Closed-form bounds for a benzenoid C₃₃H₁₉ radical of eight rings in the Hubbard model

The molecule is C₃₃H₁₉, with the SMILES [CH]1c2ccccc2-c2cccc3c2c1cc1cc2ccc4ccc5ccccc5c4c2cc13. Its 33 carbons, numbered in that order, have one π orbital each, and the 40 bonds are 1–2–…–33, 1–14, 2–7, 8–13, 12–33, 16–33, 18–31, 21–30 and 24–29. The Hamiltonian is H = −t Σ hᵢⱼ + U Σ nᵢ↑nᵢ↓, where hᵢⱼ = Σσ (c†ᵢσ cⱼσ + h.c.) hops along a bond. Here t = 1 and U = 8, so energies are in units of t.

We bracket E₀, the lowest energy of this finite lattice model with 33 π electrons, from the bond graph and its spectrum. Working figures are rounded, while bounds come from interval arithmetic.

Bounds are rounded outwards (lower ones down, upper ones up), and working figures to the nearest. Gaps and percentages come from the printed bounds.

The graph is bipartite, with the 17 atoms 1, 3, 5, 7, 9, 11, 13, 15, 17, 19, 21, 23, 25, 27, 29, 31 and 33 on one sublattice and 16 on the other, so by Lieb's theorem the ground state has spin 1/2. Its adjacency matrix A has one zero eigenvalue, and the others are ±x, where y = x² solves y¹⁶ − 40y¹⁵ + 719y¹⁴ − … + 6159 = 0. So x = 2.5987, 2.4762, 2.2233, 2.0180, 1.8262, 1.6856, 1.5233, 1.4296, 1.2946, 1.2051, 1.1405, 1.0590, 0.8847, 0.7371, 0.6551 and 0.5038. Dropping the repulsion gives E₀ ≥ −2Σx ≥ −46.522.

Langer and Mattis's bound splits H − 66 by spin, into two copies of Tσ + 2Σsᵢ(nᵢσ − ½), where Tσ is one spin's hopping and sᵢ = 2nᵢ,−σ − 1 = ±1 is conserved. With s the diagonal matrix of those signs, each is at least −½tr√(A² + 4 − 2(As + sA)). Changing sign on one sublattice reverses only the last term, so by concavity it can be dropped:
E₀ ≥ 66 − tr√(A² + 4) ≈ 66 − 2(3.2792 + 3.1830 + 2.9905 + 2.8412 + 2.7083 + 2.6156 + 2.5140 + 2.4584 + 2.3824 + 2.3350 + 2.3023 + 2.2631 + 2.1869 + 2.1315 + 2.1046 + 2.0625) − 2 = −16.7170, and the certified bound is E₀ ≥ −16.718.

Counting closed walks avoids the eigenvalues. From tr A² = 80, Jensen's inequality gives E₀ ≥ 66 − 33√(80/33 + 4) ≥ −17.643. The graph has 40 bonds, 61 two-bond paths, 94 three-bond paths, 14 three-armed stars and eight 6-cycles, so tr A⁴ = 2×40 + 4×61 = 324 and tr A⁶ = 2×40 + 12×61 + 6×94 + 12×14 + 12×8 = 1640. The Gauss rule with these moments of y = x² has nodes at the roots of 1073y² − 7050y + 6556, 1.1213 and 5.4491, with weights 23.0648 and 9.9352. It can only overestimate √(y + 4), whose fourth derivative is negative, so E₀ ≥ −16.737, which recovers 98% of the 0.925 that Jensen lost.

For upper bounds, let the two spins fill the negative levels of −A with opposite staggered potentials ±Δ. At Δ = 3.7, with ω = √(x² + Δ²), each eigenvalue ±x contributes −x²/ω to the hopping energy and Δ/ω to the total staggered moment.

x | eigenvalues | ω | x²/ω | Δ/ω
2.5987 | 2 | 4.5214 | 1.4936 | 0.8183
2.4762 | 2 | 4.4521 | 1.3772 | 0.8311
2.2233 | 2 | 4.3166 | 1.1451 | 0.8572
2.0180 | 2 | 4.2145 | 0.9663 | 0.8779
1.8262 | 2 | 4.1261 | 0.8083 | 0.8967
1.6856 | 2 | 4.0659 | 0.6988 | 0.9100
1.5233 | 2 | 4.0013 | 0.5799 | 0.9247
1.4296 | 2 | 3.9666 | 0.5152 | 0.9328
1.2946 | 2 | 3.9199 | 0.4276 | 0.9439
1.2051 | 2 | 3.8913 | 0.3732 | 0.9508
1.1405 | 2 | 3.8718 | 0.3360 | 0.9556
1.0590 | 2 | 3.8486 | 0.2914 | 0.9614
0.8847 | 2 | 3.8043 | 0.2057 | 0.9726
0.7371 | 2 | 3.7727 | 0.1440 | 0.9807
0.6551 | 2 | 3.7575 | 0.1142 | 0.9847
0.5038 | 2 | 3.7341 | 0.0680 | 0.9909
0.0000 | 1 | 3.7000 | 0.0000 | 1.0000

The hopping energy is −19.0890, and the moment per atom is m = 0.92662. Each atom's double occupancy is (1 − mᵢ²)/4, and uneven moments only lower the total, so this spin-density wave's repulsion is at most 66(1 − m²) ≈ 9.3308, and E₀ ≤ −9.758. A self-consistent unrestricted determinant reaches −9.771, with |n↑ − n↓| = 0.94 (1, 3, 4, 5, 6, 9, 10, 11, 15, 17, 19, 20, 22, 23, 25, 26, 27, 28, 32) and 0.91 (2, 7, 8, 12, 13, 14, 16, 18, 21, 24, 29, 30, 31, 33) on the atoms in brackets.

A product of singlets puts the six-electron ground state on the hexagons {2, 3, 4, 5, 6, 7}, {8, 9, 10, 11, 12, 13}, {16, 17, 18, 31, 32, 33} and {21, 22, 23, 24, 29, 30} (at most −2.0481 each) and the two-electron one on 14–15, 19–20, 25–26 and 27–28 (4 − √20 = −0.4721 each), and leaves one electron on atom 1. The other 12 bonds average to zero, so E₀ ≤ −10.080.

With the product of singlets, −16.718 ≤ E₀ ≤ −10.080, a gap of 66% of that state's binding energy from separate atoms. Redoing the closed-form constructions at other U gives:

U | E₀ ≥ | ≤ spin-density wave | ≤ product of singlets | gap to the best of these
0.5 | −42.734 | −42.400 | −36.163 | 0.79%
1 | −39.358 | −38.279 | −32.650 | 2.8%
2 | −33.699 | −30.101 | −26.581 | 12%
4 | −25.644 | −18.301 | −17.988 | 40%
16 | −9.450 | −4.968 | −5.226 | 81%